Moment hierarchy for the spin-1/2 Heisenberg model on the ruby lattice with centred triangles, J = (1, 1, 1)

Spins 1/2 sit on the infinite ruby lattice with centred triangles. Its 2D cell has eight sites (A1 to A6, B1, B2), and A6(0,1) is A6 shifted by (0,1) cells. Each cell's 18 bonds form three symmetry classes:
class 1, J₁ = 1: A1–A2, A1–A5, A2–A5, A3–A4, A3–A6, A4–A6 (making triangles)
class 2, J₂ = 1: A1–A3, A1–A6(0,1), A2–A3(1,0), A2–A4(0,1), A4–A5, A5–A6(1,0) (making hexagons)
class 3, J₃ = 1: A1–B2, A2–B2, A3–B1, A4–B1, A5–B2, A6–B1 (spokes, making three-arm stars)
H = Σ J Sᵢ·Sⱼ counts each bond once, with ħ = 1. Bound the ground-state energy per site, e.

Bounds and proved ranges are rounded outwards (lower ends down, upper ends up), and a tiny safety margin can shift even round values. Gaps and percentages come from the printed numbers.

Let c₁, c₂, c₃ be the means of ⟨S·S⟩ over each class. Then e = 0.75 c₁ + 0.75 c₂ + 0.75 c₃. Adding angular momenta shows c₁ + 2c₂ + c₃ ≥ −3/2 on a four-arm star (A1, A2, A3, B2, A6(0,1)), 2c₁ + 2c₂ + c₃ ≥ −7/4 on a five-arm star (A1, A2, A3, A5, B2, A6(0,1)) and c₁ + 2c₃ ≥ −3/4 on a triangle (A1, A5, B2). Multiplying by 0.1875, 0.1875 and 0.1875 and summing gives e ≥ −0.7500.

Any state bounds e from above. These repeat a unit along the given cell vectors, perhaps with commuting or disjoint gates on top, so that interval arithmetic can evaluate them on the infinite lattice.
optimized unit | repeated by | e ≤
16 unentangled spins | (1,0) (1,−2) | −0.3125 + 10⁻⁶
16 spins with 36 commuting gates exp(−iθSᶻSᶻ), one a bond, in local axes | (1,0) (1,−2) | −0.4670
one 16-site cluster | (1,0) (1,−2) | −0.4569
one 16-site cluster joined by three 4-site gates | (1,0) (1,−2) | −0.4918

The matrix ⟨P†Q⟩ over any list of operators is positive semidefinite in every state. A ground state averaged over symmetries keeps its energy, so entries can be equated under translations and 12 point operations, and many vanish or coincide by spin symmetries and time reversal. Optimizing over the remaining entries, or moments, is a semidefinite program, whose dual certificate is verified in interval arithmetic. Lists are centred on A1 and B1, with 1 included, and reach is the sum of an operator's sites' distances from the centre, in bonds. For example, with A1, A2, A3 as sites 0 to 2, the matrix's real part, summed over components, includes
P \ Q | S₀ | S₁ | S₂ | iS₀×S₁ | iS₀×S₂
S₀ | 3/4 | c₁ | c₂ | −c₁ | −c₂
S₁ | c₁ | 3/4 | ⟨S₁·S₂⟩ | c₁ | 0
S₂ | c₂ | ⟨S₁·S₂⟩ | 3/4 | 0 | c₂
iS₀×S₁ | −c₁ | c₁ | 0 | 3/8 − (1/2)c₁ | (1/2)⟨S₁·S₂⟩
iS₀×S₂ | −c₂ | 0 | c₂ | (1/2)⟨S₁·S₂⟩ | 3/8 − (1/2)c₂

rung | operators added (how many at each centre) | moments | e ≥ | relative gap to −0.4918 | uncertified c₁, c₂, c₃ | seconds
1 | Sᵢ to reach 1 (6+4) | 7 | −0.9376 | 91% | −0.25, −0.75, −0.25 | <0.1
2 | Sᵢ to reach 4 (52+43) | 80 | −0.9376 | 91% | −0.25, −0.75, −0.25 | <0.1
3 | Sᵢ·Sⱼ on bonds to reach 4 (27+15) | 145 | −0.6928 | 41% | −0.14, −0.53, −0.25 | 0.1
4 | Sᵢ×Sⱼ on bonds to reach 6 (56+36) | 445 | −0.5555 | 13% | −0.10, −0.38, −0.26 | 0.5
5 | rank-2 SᵢSⱼ on bonds to reach 4 (27+15) | 445 | −0.5555 | 13% | −0.10, −0.38, −0.26 | 0.4
6 | products of spins two steps apart to reach 2 (51+18) | 975 | −0.5511 | 12% | −0.10, −0.37, −0.26 | 1
7 | three-spin products to reach 2 (40+12) | 1344 | −0.5436 | 11% | −0.12, −0.38, −0.23 | 2
8 | Sᵢ·Sⱼ on bonds to reach 8 (100+84); Sᵢ×Sⱼ on bonds to reach 8 (100+84); rank-2 SᵢSⱼ on bonds to reach 8 (100+84); products of spins two steps apart to reach 4 (174+117); three-spin products to reach 4 (132+88) | 4474 | −0.5345 | 8.7% | −0.12, −0.37, −0.22 | 46
Rank 2 is the symmetric traceless part of the tensor product, and pairs two steps apart get all three products. Three-spin products live on connected triples, as Sᵢ(Sⱼ·Sₖ) and Sᵢ·(Sⱼ×Sₖ). The levels of a two-arm star require 2c₂ ≥ −1, but rungs 1, 2 and 3 have −1.50, −1.50 and −1.06. Rung 4 has −0.76.

Starting from rung 7's −0.5436, each group of operators is either dropped or extended by one shell, and the extensions' gains were used to choose rung 8:
operators | e ≥ if dropped | next reach (how many) | moments | e ≥ if extended
Sᵢ | −0.5552 | 5 (78+64) | 1715 | −0.5433
Sᵢ·Sⱼ on bonds | −0.5438 | 5 (47+33) | 1487 | −0.5433
Sᵢ×Sⱼ on bonds | −0.5575 | 7 (87+66) | 1752 | −0.5415
rank-2 SᵢSⱼ on bonds | −0.5436 | 5 (47+33) | 1487 | −0.5436
products of spins two steps apart | −0.5453 | 3 (87+54) | 1569 | −0.5428
three-spin products | −0.5511 | 3 (92+40) | 1586 | −0.5405
Dropping Sᵢ×Sⱼ on bonds costs most, 0.0139 or 27% of that rung's gap. Of the extensions that were run, that of three-spin products gains most, 0.0031 or 6.0% of that rung's gap. Adding Sᵢ·Sⱼ on bonds gained 0.2448 at first, but only 0.0002 of that is lost by dropping them now.

Rung 8 raises the −0.7500 worked out above to −0.5345, with a separate certificate that isn't printed. So −0.5345 ≤ e ≤ −0.4918, which is 0.1793 to 0.2220 below the unentangled state's −0.3125. Diagonalizing 16 sites with periods (1,0) (1,−2) gives an uncertified −0.5206. Minimizing and maximizing a mean under rung 7 and e ≤ −0.4918 bounds it too.
symmetry-averaged mean | rung 8, uncertified | best trial state | proved range
c₁ | −0.119 | −0.133 | −0.243 to 0.079
c₂ | −0.370 | −0.323 | −0.453 to −0.199
c₃ | −0.223 | −0.199 | −0.344 to −0.061
S·S on A1–A4 (2 steps) | 0.074 | not run | −0.110 to 0.178
S·S on A1–B1 (2 steps) | 0.103 | not run | −0.097 to 0.189
S·S on A1–B1(1,0) (3 steps) | 0.008 | not run | ≥ −0.415
S·S on A1–A4(1,0) (3 steps) | −0.090 | not run | not run
S·S on A1–B2(0,1) (4 steps) | 0.003 | not run | not run

At other values of J₃, rung 7 and a state with commuting gates, its repeating unit and angles chosen afresh for each row, give these bounds, beside the rung's uncertified means:
J₃ | e ≥ | e ≤ | relative gap | c₁ | c₂ | c₃ | S·S on A1–A4
0.25 | −0.4574 | −0.3909 | 17% | −0.19 | −0.40 | −0.07 | 0.12
0.5 | −0.4757 | −0.4092 | 16% | −0.18 | −0.39 | −0.13 | 0.11
0.75 | −0.5048 | −0.4353 | 16% | −0.15 | −0.38 | −0.18 | 0.09
1.25 | −0.5893 | −0.5025 | 17% | −0.09 | −0.37 | −0.26 | 0.06
1.5 | −0.6403 | −0.5412 | 18% | −0.06 | −0.37 | −0.28 | 0.04
2 | −0.7536 | −0.6438 | 17% | 0.003 | −0.37 | −0.32 | −0.01